Weighted cluster bounds for the t–J–V model on the stacked honeycomb lattice at n = 5/8

Spin-½ electrons move on an infinite three-dimensional lattice with sites A and B in each cell, and the operators c are projected so that no site is doubly occupied. Each cell's bonds, with the far end's cell offset in brackets, are of two types:
  α: A–B, B–A(1,0,0), B–A(0,1,0)
  β (between layers): A–A(0,0,1), B–B(0,0,1)
Each site has five bonds.

  H = Σ_bonds [−t T_ij + V n_i n_j + J(S_i·S_j − (1/4) n_i n_j)],

with T_ij = Σ_σ (c†_iσ c_jσ + h.c.), n_i = n_i↑ + n_i↓ and S_i the spin at i. Here t = 1, V = 2 and J = 1.5. There are n = 5/8 electrons per site, or 5/4 per cell, and e is the ground-state energy per site. How well do clusters of 2 to 10 sites bound e from below?

Bounds are rounded outwards (lower ones down, upper ones up). Unless stated otherwise, gaps and percentages come from the printed numbers.

Single bonds. Sharing each site's terms equally among its bonds writes H − μ Σ n_i, with μ = 7.5, as a sum of two-site operators h.
  α, 3 per cell: h = −T_12 + 1.5 S_1·S_2 + 1.625 n_1 n_2 − 1.5(n_1 + n_2). With N = 0 to 2 electrons the lowest levels are 0, −2.5 and −2.5.
  β, 2 per cell: the same h as α.
A cell has ⟨Σ n_i⟩ = 1.25, so e ≥ [3 × (−2.5) + 2 × (−2.5) + 7.5 × 1.25]/2 = −1.5625.

Upper bounds come from trial states. Uncorrelated sites, filled at random, have energy 1625/1024. A Fermi sea with one fixed spin direction on each site in a doubled cell (a net spin of 0.19 per site, densities that differ by up to 0.86 on equivalent sites) gives e ≤ 0.6064. Separate rods holding 7/10 of the bonds, in matrix-product states of bond dimension 120, give e ≤ 0.4448. A gap is the distance from a lower bound to 0.4448, relative to the energy 1625/1024 − 0.4448 ≈ 1.1421 gained over the uncorrelated sites.

Anderson's clusters. Averaging a ground state over the lattice's symmetries keeps its energy and gives equivalent terms equal means. All sites are equivalent. So if a cluster operator h has the same total coefficient, for each type of term, as one cell of H − μ Σ n_i, then 2e − 1.25μ = ⟨h⟩, which is at least the lowest level λ of h over all sectors of particle number and Sᶻ. Each bound has its own best μ, and a cluster's means refer to a mixture of the lowest states of h with the right density. The table gives the lower bound on e when each total is shared equally, and when the shares are optimized. Sites are named by position, so B100 is site B of cell (1,0,0).
row | sites | shape | bonds | largest sector | equal weights | optimized | gap | seconds
(a) | A000 B000 A001 | path | 1α 1β | 6 | −1.5727 | −1.3843 | 160% | <0.1
(b) | A000 B000 A001 B001 | 4-ring | 2α 2β | 12 | −0.7410 | −0.7410 | 104% | <0.1
(c) | A000 A001 B001 A002 | star | 1α 2β | 12 | −1.4293 | −1.0701 | 133% | <0.1
(d) | A000 B000 A001 B001 A002 | 4-ring, one dangling site | 2α 3β | 30 | −1.1964 | −0.7354 | 103% | 0.1
(e) | B000 A001 B001 B002 A011 | star | 2α 2β | 30 | −0.9405 | −0.5526 | 87% | <0.1
(f) | A000 B000 A001 B001 A002 B002 | two 4-rings | 3α 4β | 90 | −0.7645 | −0.6786 | 98% | <0.1
(g) | B000 A001 B001 B002 A011 A101 | star | 3α 2β | 90 | −0.7706 | −0.2530 | 61% | <0.1
(h) | A000 B000 A001 B001 A002 B002 A011 | two 4-rings, one dangling site | 4α 4β | 210 | −0.7831 | −0.4321 | 77% | 0.3
(i) | A000 B000 A001 B001 B002 A011 A101 | 4-ring, three dangling sites | 4α 3β | 210 | −0.8775 | −0.2332 | 59% | 0.3
(j) | A000 B000 A001 B001 A010 A011 A100 A101 | three 4-rings | 6α 4β | 560 | −0.5943 | −0.2651 | 62% | 0.3
(k) | A000 B000 A001 B001 A002 B002 A011 A101 | two 4-rings, two dangling sites | 5α 4β | 560 | −0.8701 | −0.2177 | 58% | 0.6
(l) | A000 B000 A001 B001 A002 B002 A010 A011 A012 | four 4-rings | 6α 6β | 1680 | −0.5739 | −0.3602 | 70% | 0.9
(m) | A000 B000 A001 B001 B002 A010 A011 A100 A101 | three 4-rings, one dangling site | 6α 5β | 1680 | −0.6522 | −0.1728 | 54% | 1
(n) | A000 B000 A001 B001 A002 B002 A010 A011 A012 A101 | four 4-rings, one dangling site | 7α 6β | 4200 | −0.5938 | −0.1767 | 54% | 3
(o) | B000 A001 B001 A002 B002 B003 A011 A012 A101 A102 | three 4-rings, two dangling sites | 6α 6β | 4200 | −0.6897 | −0.1502 | 52% | 3
With equal weights (d), (e), (f), (g), (h), (i), (k), (m), (n) and (o) each lose to some smaller cluster. Optimized, (e) with 5 sites beats every equal-weight row. At equal size, optimized (e) beats (d), (g) beats (f), (i) beats (h), (k) beats (j), (m) beats (l) and (o) beats (n) despite having fewer bonds.

Number the sites as listed, from 1. Row (a) has bonds α 12, β 13. Its optimized weights, at μ = 3.01, round to
  h = −3 T_12 − 2 T_13 + 4.5 S_1·S_2 + 3 S_1·S_3 + 4.875 n_1 n_2 + 3.25 n_1 n_3 − 4.01 n_1 − 1.75 n_2 − 0.26 n_3.
With 0, 1, 2, … electrons the lowest levels are about 0.00, −6.531, −6.531, −1.75. The proved minimum gives e ≥ [−6.5311 + 3.01 × 1.25]/2 = −1.3843.

Row (e) has bonds α 23 35, β 13 34. Its optimized weights, at μ = 6.03, round to
  h = −3(T_23 + T_35)/2 − 2(T_13 + T_34)/2 + 4.5(S_2·S_3 + S_3·S_5)/2 + 3(S_1·S_3 + S_3·S_4)/2 + 4.875(n_2 n_3 + n_3 n_5)/2 + 3.25(n_1 n_3 + n_3 n_4)/2 − 2.38(n_1 + n_4)/2 − 3.77(n_2 + n_5)/2 − 5.91 n_3.
The levels are about 0.00, −7.11, −8.644, −8.58, −8.642, −6.79. The proved minimum gives e ≥ [−8.6440 + 6.03 × 1.25]/2 ≥ −0.5533. A separate certificate, not shown, has less rounded coefficients, and its own minimum over all particle numbers gives −0.5526.

Row (g) has bonds α 23 35 36, β 13 34. Its optimized weights, at μ = 6.46, round to
  h = −3(T_23 + T_35 + T_36)/3 − 2(T_13 + T_34)/2 + 4.5(S_2·S_3 + S_3·S_5 + S_3·S_6)/3 + 3(S_1·S_3 + S_3·S_4)/2 + 4.875(n_2 n_3 + n_3 n_5 + n_3 n_6)/3 + 3.25(n_1 n_3 + n_3 n_4)/2 − 2.59(n_1 + n_4)/2 − 3.88(n_2 + n_5 + n_6)/3 − 6.45 n_3.
The levels are about 0.00, −7.28, −8.579, −8.50, −8.48, −8.582, −7.42. The proved minimum gives e ≥ [−8.5824 + 6.46 × 1.25]/2 = −0.2537. A separate certificate with less rounded coefficients gives −0.2530.

Row (m) has bonds α 12 26 28 34 47 49, β 13 24 45 67 89. In its certificate, at μ = 5.83, h is the sum over rows of the coefficient times the average of the operators.
operators | equal share | mean at equal shares (uncertified) | optimized coefficient, rounded
T_ij on α bonds, total −3:
  T_12, T_26, T_28 | 1/2 | 0.47 | −0.84
  T_34, T_47, T_49 | 1/2 | 0.33 | −2.16
T_ij on β bonds, total −2:
  T_13, T_67, T_89 | 3/5 | 0.53 | −0.56
  T_24 | 1/5 | 0.26 | −0.92
  T_45 | 1/5 | 0.32 | −0.52
S_i·S_j on α bonds, total 4.5:
  S_1·S_2, S_2·S_6, S_2·S_8 | 1/2 | −0.04 | 1.09
  S_3·S_4, S_4·S_7, S_4·S_9 | 1/2 | −0.01 | 3.41
n_i n_j on α bonds, total 4.875:
  n_1 n_2, n_2 n_6, n_2 n_8 | 1/2 | 0.13 | 1.19
  n_3 n_4, n_4 n_7, n_4 n_9 | 1/2 | 0.09 | 3.685
S_i·S_j on β bonds, total 3:
  S_1·S_3, S_6·S_7, S_8·S_9 | 3/5 | −0.28 | 0.52
  S_2·S_4 | 1/5 | −0.01 | 1.6
  S_4·S_5 | 1/5 | −0.01 | 0.88
n_i n_j on β bonds, total 3.25:
  n_1 n_3, n_6 n_7, n_8 n_9 | 3/5 | 0.38 | 0.6
  n_2 n_4 | 1/5 | 0.04 | 1.54
  n_4 n_5 | 1/5 | 0.14 | 1.11
n_i, total −11.66:
  n_1, n_6, n_8 | 1/3 | 0.59 | −1.3
  n_2 | 1/9 | 0.40 | −1.99
  n_3, n_7, n_9 | 1/3 | 0.77 | −3.18
  n_4 | 1/9 | 0.17 | −4.42
  n_5 | 1/9 | 0.96 | −0.77
The levels are about 0.00, −5.14, −6.90, −7.17, −7.47, −7.630, −7.635, −7.632, −7.29, −6.21. The proved minimum gives e ≥ [−7.6352 + 5.83 × 1.25]/2 ≥ −0.1739. A separate certificate with less rounded coefficients gives −0.1728. Equal weights let ⟨n_5⟩ exceed ⟨n_4⟩ by 0.79, and the optimum brings both to about 0.63.

Reweighting (m) gains 0.4794, or 44% of its gap at equal weights. By the unrounded bounds of separate runs, reweighting only n_i gives 72% of that gain, only n_i n_j gives 35%, only S_i·S_j gives 32% and only T_ij gives 21%. Reweighting all but n_i gives 79%, all but n_i n_j gives 96%, all but S_i·S_j gives 89% and all but T_ij gives 90%.

The gap 0.6176 of (m) splits among the terms of H by the difference of their uncertified means:
term | coefficient per site | mean in the bound | in the best trial state | part of the gap
T_ij on α bonds | −1.5 | 0.44731 | 0.21331 | 0.3510
T_ij on β bonds | −1 | 0.36367 | 0.36294 | 0.0007
S_i·S_j on α bonds | 2.25 | −0.12618 | −0.04872 | 0.1743
n_i n_j on α bonds | 2.4375 | 0.31382 | 0.35419 | 0.0984
S_i·S_j on β bonds | 1.5 | −0.09394 | −0.11249 | −0.0278
n_i n_j on β bonds | 1.625 | 0.32106 | 0.33398 | 0.0210

Result: −0.1502 ≤ e ≤ 0.4448, a gap of 52%. The lower bound comes from row (o), by a separate certificate that is not shown. The best mean-field energy found, 0.6064, is too high by 0.1616 to 0.7566.